Two-electron density-matrix bounds for cyclic C₃⁺ with C1–C3 at 1.7 Å, (7e, 8o)

The model geometry is C2v, with these bond lengths in Å: C1–C2, C2–C3 1.33; C1–C3 1.40. From there C1–C3 is set to 1.7 Å, with the other exactly given coordinates fixed. H is the Coulomb Hamiltonian of 7 electrons in the 8 natural orbitals of a ²B₂ CASSCF/STO-3G solution, with 5 inner orbitals (3 a₁, 2 b₂) kept full. This finite model is defined by its integrals in double precision, and its lower bounds say nothing about the continuum.

Orbitals (C2v labels; main atomic weights):
1 (a₁): mixed; C1/C3 2p 44%, C1/C3 2s 43%
2 (b₁): π(C–C); C1/C3 2p 55%, C2 2p 44%
3 (a₁): mixed; C1/C3 2p 46%, C2 2p 24%
4 (b₂): mixed; C1/C3 2p 58%, C1/C3 2s 36%
5 (a₁): mixed; C1/C3 2p 49%, C2 2p 40%
6 (a₂): π*(C1–C3); C1/C3 2p 100%
7 (b₁): π*(C1–C2, C2–C3); C2 2p 55%, C1/C3 2p 45%
8 (b₂): σ*(C1–C3); C1/C3 2p 93%

The determinant Φ with occupations |22210000⟩ and unpaired spins up lies at −111.4970 hartree. E is H's lowest doublet eigenvalue, in millihartree (mEh) from there, and −E will be called the correlation energy. How closely does each positivity condition bound E, and what does it forbid?

Energy bounds are rounded outwards (lower ones down, upper ones up). The gaps and percentages that follow come from the printed numbers, and are rounded down where marked ≥.

⟨H⟩ is linear in the one- and two-electron density matrices (the moments), so its minimum under conditions that every state obeys is a lower bound, here certified in interval arithmetic. The minimizing moments are called the optimum. With annihilators a, occupations n = a†a and their total N, ⟨B†B⟩ ≥ 0 for any linear combination B of monomials aa (D), a†a† (Q) or a†a (G). For aaa (T1) or a†aa (T2), the three-electron terms cancel in ⟨B†B + BB†⟩ ≥ 0. With S_z = S = 1/2, the sum rules are ⟨X(N↑ − 4)⟩ = ⟨X(N↓ − 3)⟩ = ⟨XS₊⟩ = 0 for X = 1 or a†a. They fix 6 ↑↑, 12 ↑↓ and 3 ↓↓ electron pairs, and 6, 20 and 10 hole pairs. The 804 distinct moments fill blocks of these sizes.
operators | A₁ | A₂ | B₁ | B₂
D, Q, ΔS_z = 0 | 18 | 14 | 16 | 16
D, Q, ΔS_z = ±1 | 5 | 7 | 8 | 8
G, ΔS_z = 0 | 36 | 28 | 32 | 32
G, ΔS_z = ±1 | 18 | 14 | 16 | 16
T1, ΔS_z = ±1/2 | 54 | 58 | 56 | 56
T1, ΔS_z = ±3/2 | 11 | 17 | 14 | 14
T2, ΔS_z = ±1/2 | 186 | 182 | 184 | 184
T2, ΔS_z = ±3/2 | 54 | 58 | 56 | 56

H couples Φ by V = 125 mEh to a function with occupations |22012000⟩ that lies Δ = 400 above it, so those two alone reach about Δ/2 − √(V² + Δ²/4) = −36. Full CI (588 ²B₂ functions) gives a state Ψ with the leading weights |22210000⟩ 0.766, |22012000⟩ 0.041, |11220100⟩ 0.032, |22111000⟩ 0.018, |21111010⟩ 0.016, |21120100⟩ 0.016 and occupations 1.893, 1.857, 1.785, 1.070, 0.167, 0.108, 0.069, 0.051. Another doublet lies only about 45 mEh higher, so an optimum may resemble a mixture of states more than Ψ. Ψ proves E ≤ −186.18 and is numerically exact, so a lower bound's gap to that is its own slack. Among cheaper upper bounds, CISD (69 functions) gives −155, CISDT (246 functions) gives −173.4 and CISDTQ (461 functions) gives −184.23, with excitations counted by orbital occupations.

In the ladder, Pauli caps each spin orbital at one electron. An eigenvalue is the least value of a condition's mean square over B with coefficients of norm 1, and the last column has those below −10⁻⁵ of the next two conditions, at each optimum.
conditions | E ≥ | gap | gap over −E | seconds | eigenvalues
D | −2188 | 2001.82 | 1075% | 0.3 | Q −2.4, G −8.7
D+Pauli | −1957 | 1770.82 | 951% | 0.3 | Q −1.0, G −4.3
DQ | −1334 | 1147.82 | 617% | 0.3 | G −1.7, T1 −0.45
DG | −258.2 | 72.02 | 39% | 0.4 | Q −0.061, T1 −0.087
DQG | −247.2 | 61.02 | 33% | 0.4 | T1 −0.072, T2 −0.085
DQG+T1 | −213.9 | 27.72 | 15% | 0.8 | T2 −0.019
DQG+T2 | −193.29 | 7.11 | 3.8% | 5.7 | T1 −0.0033
DQG+T1+T2 | −192.96 | 6.78 | 3.6% | 6.1 | –

D alone lets orbital 4 [mixed] hold 3.41 electrons, and Pauli closes 12% of the D gap.

The D+Pauli optimum violates Q, for example on orbitals 1, 4 [mixed]. For B = a†₁↑a†₄↑, B†B = (1−n₁↑)(1−n₄↑) = 1 − n₁↑ − n₄↑ + n₁↑n₄↑ has the mean 0.001 in Ψ, but −0.737 in that optimum. In all, Q closes 35% of the D+Pauli gap. Imposing this inequality alone gives E ≥ −1953, or 0.6% of the gain from Q. All of Q on these 2 orbitals gives E ≥ −1778, or 29% of that gain.

The DQ optimum violates G, for example on orbitals 2 [π(C–C)] and 3, 5 [mixed]. Take B₁ = a†₂↑a₅↑ and B₂ = a†₂↑a₃↑.
rounded mean of | Ψ | DQ
B₁†B₁ = (1−n₂↑)n₅↑ = n₅↑ − n₂↑n₅↑ | 0.011 | 0.097
B₂†B₂ = (1−n₂↑)n₃↑ = n₃↑ − n₂↑n₃↑ | 0.069 | −0.029
B₁†B₂ = (1 − n₂↑)a†₅↑a₃↑ | −0.004 | 0.233
The last column's −0.029 for B₂ is already impossible, and the cross term makes it worse. For B = B₁ − B₂, ⟨B†B⟩ = 0.097 − 0.029 − 2×0.233 = −0.398, against 0.088 in Ψ. In all, G closes 95% of the DQ gap. Imposing this 2×2 block alone gains next to nothing. All of G on these 3 orbitals gives E ≥ −1328, or 0.6% of the gain from G.

The DG optimum violates Q, for example on orbitals 1, 3, 4 [mixed]. Take B₁ = a†₃↓a†₄↑ and B₂ = a†₁↓a†₄↑.
rounded mean of | Ψ | DG
B₁†B₁ = (1−n₃↓)(1−n₄↑) = 1 − n₃↓ − n₄↑ + n₃↓n₄↑ | 0.017 | 0.039
B₂†B₂ = (1−n₁↓)(1−n₄↑) = 1 − n₁↓ − n₄↑ + n₁↓n₄↑ | 0.011 | 0.011
B₁†B₂ = −(1 − n₄↑)a†₁↓a₃↓ | −0.003 | 0.055
In the last column the cross term's size exceeds the Cauchy–Schwarz limit √(0.039×0.011) = 0.021. For B = B₁ − B₂, ⟨B†B⟩ = 0.039 + 0.011 − 2×0.055 = −0.060, against 0.034 in Ψ. In all, Q closes 15% of the DG gap. Imposing this 2×2 block alone gives E ≥ −257.6, or 5.5% of the gain from Q. All of Q on these 3 orbitals gives E ≥ −255.7, or 23% of that gain.

The DQG optimum violates T1, for example on orbitals 2 [π(C–C)], 6 [π*(C1–C3)] and 7 [π*(C1–C2, C2–C3)]. For B = a₇↑a₆↑a₂↑ (braces are anticommutators), {B†, B} = n₂↑n₆↑n₇↑ + (1−n₂↑)(1−n₆↑)(1−n₇↑) = 1 − n₂↑ − n₆↑ − n₇↑ + n₂↑n₆↑ + n₂↑n₇↑ + n₆↑n₇↑ has the mean 0.004 in Ψ, but −0.016 in that optimum. In all, T1 closes 55% of the DQG gap. Imposing this inequality alone gives E ≥ −246.7, or 1.5% of the gain from T1. All of T1 on these 3 orbitals gives E ≥ −245.3, or 5.7% of that gain.

The DQG optimum violates T2, for example on orbitals 3, 5 [mixed] and 8 [σ*(C1–C3)]. Take B₁ = a†₃↓a₈↑a₅↑ and B₂ = a†₅↓a₈↑a₃↑.
rounded mean of | Ψ | DQG
{B₁†, B₁} = (1−n₃↓)n₅↑n₈↑ + n₃↓(1−n₅↑)(1−n₈↑) = n₃↓ − n₃↓n₅↑ − n₃↓n₈↑ + n₅↑n₈↑ | 0.840 | 0.743
{B₂†, B₂} = n₃↑(1−n₅↓)n₈↑ + (1−n₃↑)n₅↓(1−n₈↑) | 0.057 | 0.038
{B₁†, B₂} = −[n₈↑ + (1−n₈↑)]a†₅↑a†₅↓a₃↓a₃↑ = −a†₅↑a†₅↓a₃↓a₃↑ | 0.196 | 0.204
In the last column the cross term's size exceeds the Cauchy–Schwarz limit √(0.743×0.038) = 0.168. For B = B₁ − 3B₂, ⟨B†B + BB†⟩ = 0.743 + 9×0.038 − 6×0.204 = −0.139, against 0.177 in Ψ. In all, T2 closes 88% of the DQG gap. Imposing this 2×2 block alone gives E ≥ −247.0, or 0.4% of the gain from T2. All of T2 on these 3 orbitals gives E ≥ −246.8, or 0.7% of that gain.

The DQG+T1 optimum violates T2, for example on orbitals 1, 3, 4 [mixed] and 8 [σ*(C1–C3)]. Take B₁ = a†₈↑a₃↓a₁↓ and B₂ = a†₈↑a₈↓a₄↓.
rounded mean of | Ψ | DQG+T1
{B₁†, B₁} = n₁↓n₃↓(1−n₈↑) + (1−n₁↓)(1−n₃↓)n₈↑ = n₈↑ + n₁↓n₃↓ − n₁↓n₈↑ − n₃↓n₈↑ | 0.813 | 0.759
{B₂†, B₂} = n₄↓(1−n₈↑)n₈↓ + (1−n₄↓)n₈↑(1−n₈↓) | 0.015 | −0.001
{B₁†, B₂} = [(1−n₈↑) + n₈↑]a†₁↓a†₃↓a₈↓a₄↓ = a†₁↓a†₃↓a₈↓a₄↓ | 0.060 | 0.051
The last column's −0.001 for B₂ is already impossible, and the cross term makes it worse. For B = B₁ − 9B₂, ⟨B†B + BB†⟩ = 0.759 − 81×0.001 − 18×0.051 = −0.240, against 0.948 in Ψ. In all, T2 closes 76% of the DQG+T1 gap. Imposing this 2×2 block alone gains next to nothing. All of T2 on these 4 orbitals gains next to nothing.

The optima's moments, here and above, are uncertified. In this selection, n with no arrow counts both spins, and S is an orbital's spin.
rounded mean of | Ψ | DQG+T1+T2 | DQG+T1 | DQG | DQ
n₁ | 1.893 | 1.873 | 1.848 | 1.789 | 1.237
n₂ | 1.857 | 1.841 | 1.820 | 1.843 | 1.269
n₃ | 1.785 | 1.753 | 1.719 | 1.678 | 1.310
n₄ | 1.070 | 1.072 | 1.070 | 1.039 | 0.834
n₅ | 0.167 | 0.192 | 0.253 | 0.291 | 0.746
n₆ | 0.108 | 0.128 | 0.144 | 0.174 | 0.679
n₇ | 0.069 | 0.078 | 0.081 | 0.100 | 0.363
n₈ | 0.051 | 0.062 | 0.065 | 0.087 | 0.563
a†₅↑a†₅↓a₃↓a₃↑ | −0.196 | −0.198 | −0.195 | −0.205 | −0.202
a†₇↑a†₇↓a₂↓a₂↑ | −0.100 | −0.101 | −0.125 | −0.144 | −0.002
a†₆↑a†₆↓a₂↓a₂↑ | −0.085 | −0.092 | −0.108 | −0.148 | −0.397
S₂·S₆ | −0.034 | −0.034 | −0.033 | −0.024 | 0.042
S₂·S₃ | −0.019 | −0.019 | −0.026 | −0.024 | 0.083

So −192.96 ≤ E ≤ −186.18. CISD provably holds at least 155/247.2 ≥ 62.7% of the correlation energy by DQG, and 155/192.96 ≥ 80.3% by DQG+T1+T2.